Three spinless fermions on a ring with two barriers

Three spinless fermions (ħ = m = 1) move in the continuum on a ring of circumference 8, with −4 ≤ x ≤ 4, in the potential v(x) = 2χ[−2.25, −1.75] + 0.5χ[1.75, 2.25], where χ is 1 on its interval and 0 elsewhere. They have the Rydberg-dressed repulsion w(r) = 2/[1 + (r/2)⁶] along the chord r = (8/π)|sin(πΔx/8)|. E is the lowest level without flux. What does a flux Φ of half a quantum do?

Bounds, including those on w and one-particle levels, are rounded outwards (lower ones down, upper ones up). Tabulated gaps come from the printed numbers.

The lowest one-particle levels are:
Φ | orbital | free wavenumber | energy to first order in v | certified at least
0 | 1 | 0 | 0 + 0.156 | 0.096
0 | 2, 3 | ±(1/4)π | 0.308 + 0.156 ± 0.152 | 0.312, 0.555
0 | 4, 5 | ±(1/2)π | 1.234 + 0.156 ± 0.141 | 1.248, 1.527
0 | 6, 7 | ±(3/4)π | 2.776 + 0.156 ± 0.123 | 2.807, 3.071
½ | 1, 2 | ±(1/8)π | 0.077 + 0.156 ± 0.093 | 0.131, 0.217
½ | 3, 4 | ±(3/8)π | 0.694 + 0.156 ± 0.088 | 0.761, 0.918
Dropping w gives E ≥ 0.096 + 0.312 + 0.555 = 0.963, and w ≥ w(8/π) ≥ 0.380 for each of three pairs raises that to 2.103.

A preliminary trial state gives E ≤ 3.76. Bazley's inequality w ≥ P[P(w + c)⁻¹P]⁻¹P − c holds for any projection P and shift c > 0. If P keeps the orbital products with energy under the cutoff 3.76 + 3c, all others stay at or above 3.76, and a finite matrix gives the bound. Projected singly, the pairs in the orbitals (1,2,3), even or odd under exchange, would trade means for harmonic means:
pair | number | ⟨w⟩ | 1/⟨1/(w + 0.2)⟩ − 0.2
(1,2) odd | 1 | 1.252 − 0.508 ≈ 0.744 | 0.600
(1,3) odd | 1 | 1.244 − 0.341 ≈ 0.903 | 0.696
(2,3) odd | 1 | 1.266 − 0.018 ≈ 1.248 | 1.023
First order is about 0.963 + 0.744 + 0.903 + 1.248 ≈ 3.858. The cutoff 4.36 keeps 17 states and gives 3.732. The best trial state's main configurations in the first eight orbitals have these uncertified weights.
orbitals | energy | in that matrix's lowest state | in the best trial state
(1,2,3) | 0.096 + 0.312 + 0.555 = 0.963 | 0.9518 | 0.9596
(1,4,5) | 0.096 + 1.248 + 1.527 = 2.871 | 0.0377 | 0.0289
(1,3,4) | 0.096 + 0.555 + 1.248 = 1.899 | 0.0081 | 0.0075
(2,3,5) | 0.312 + 0.555 + 1.527 = 2.394 | 0.0008 | 0.0008
(2,4,6) | 0.312 + 1.248 + 2.807 = 4.367 | left out | 0.0007
(3,4,5) | 0.555 + 1.248 + 1.527 = 3.330 | 0.0009 | 0.0006
(3,5,6) | 0.555 + 1.527 + 2.807 = 4.889 | left out | 0.0003
all others | – | 0.0007 | 0.0016

Rayleigh–Ritz gives upper bounds, and gaps are relative to w's effect, 2.79.
c | cutoff | states | lower | upper | gap | time
0.2 | 4.36 | 17 | 3.732 | 3.765 | 1.2% | 0.10 s
1 | 6.76 | 43 | 3.7512 | 3.7573 | 0.22% | 0.12 s
3 | 12.76 | 130 | 3.75534 | 3.75553 | 0.0068% | 0.15 s
7 | 24.76 | 407 | 3.755423 | 3.755484 | 0.0022% | 0.32 s
15 | 48.76 | 1203 | 3.755425 | 3.755483 | 0.0021% | 2.3 s
So 3.755425 ≤ E ≤ 3.755483. Even without w, the enclosures of the orbital energies would leave a gap of 5.4×10⁻⁵. The trial state has ⟨Σw⟩ ≈ 2.72 and largest natural occupations 0.998, 0.969, 0.969, 0.031.

The same method encloses the other state.
state | bound without w | main orbitals and weight | lower | upper | minus E
lowest level at Φ = ½ | 1.109 | (1,2,3), 96% | 3.893025 | 3.893062 | [0.137542, 0.137637]
The flux raises the ground state by between 0.137542 and 0.137637.

Other repulsions give:
w | ground state at Φ = 0 | at Φ = ½ | shift
0.2/[1 + (r/2)⁶] | [1.25188, 1.25194] | [1.39769, 1.39774] | [0.14575, 0.14586]
0.5/[1 + (r/2)⁶] | [1.67923, 1.67929] | [1.82362, 1.82366] | [0.14433, 0.14443]
1/[1 + (r/2)⁶] | [2.38104, 2.38110] | [2.52304, 2.52309] | [0.14194, 0.14205]
3/[1 + (r/2)⁶] | [5.10137, 5.10144] | [5.23513, 5.23518] | [0.13369, 0.13381]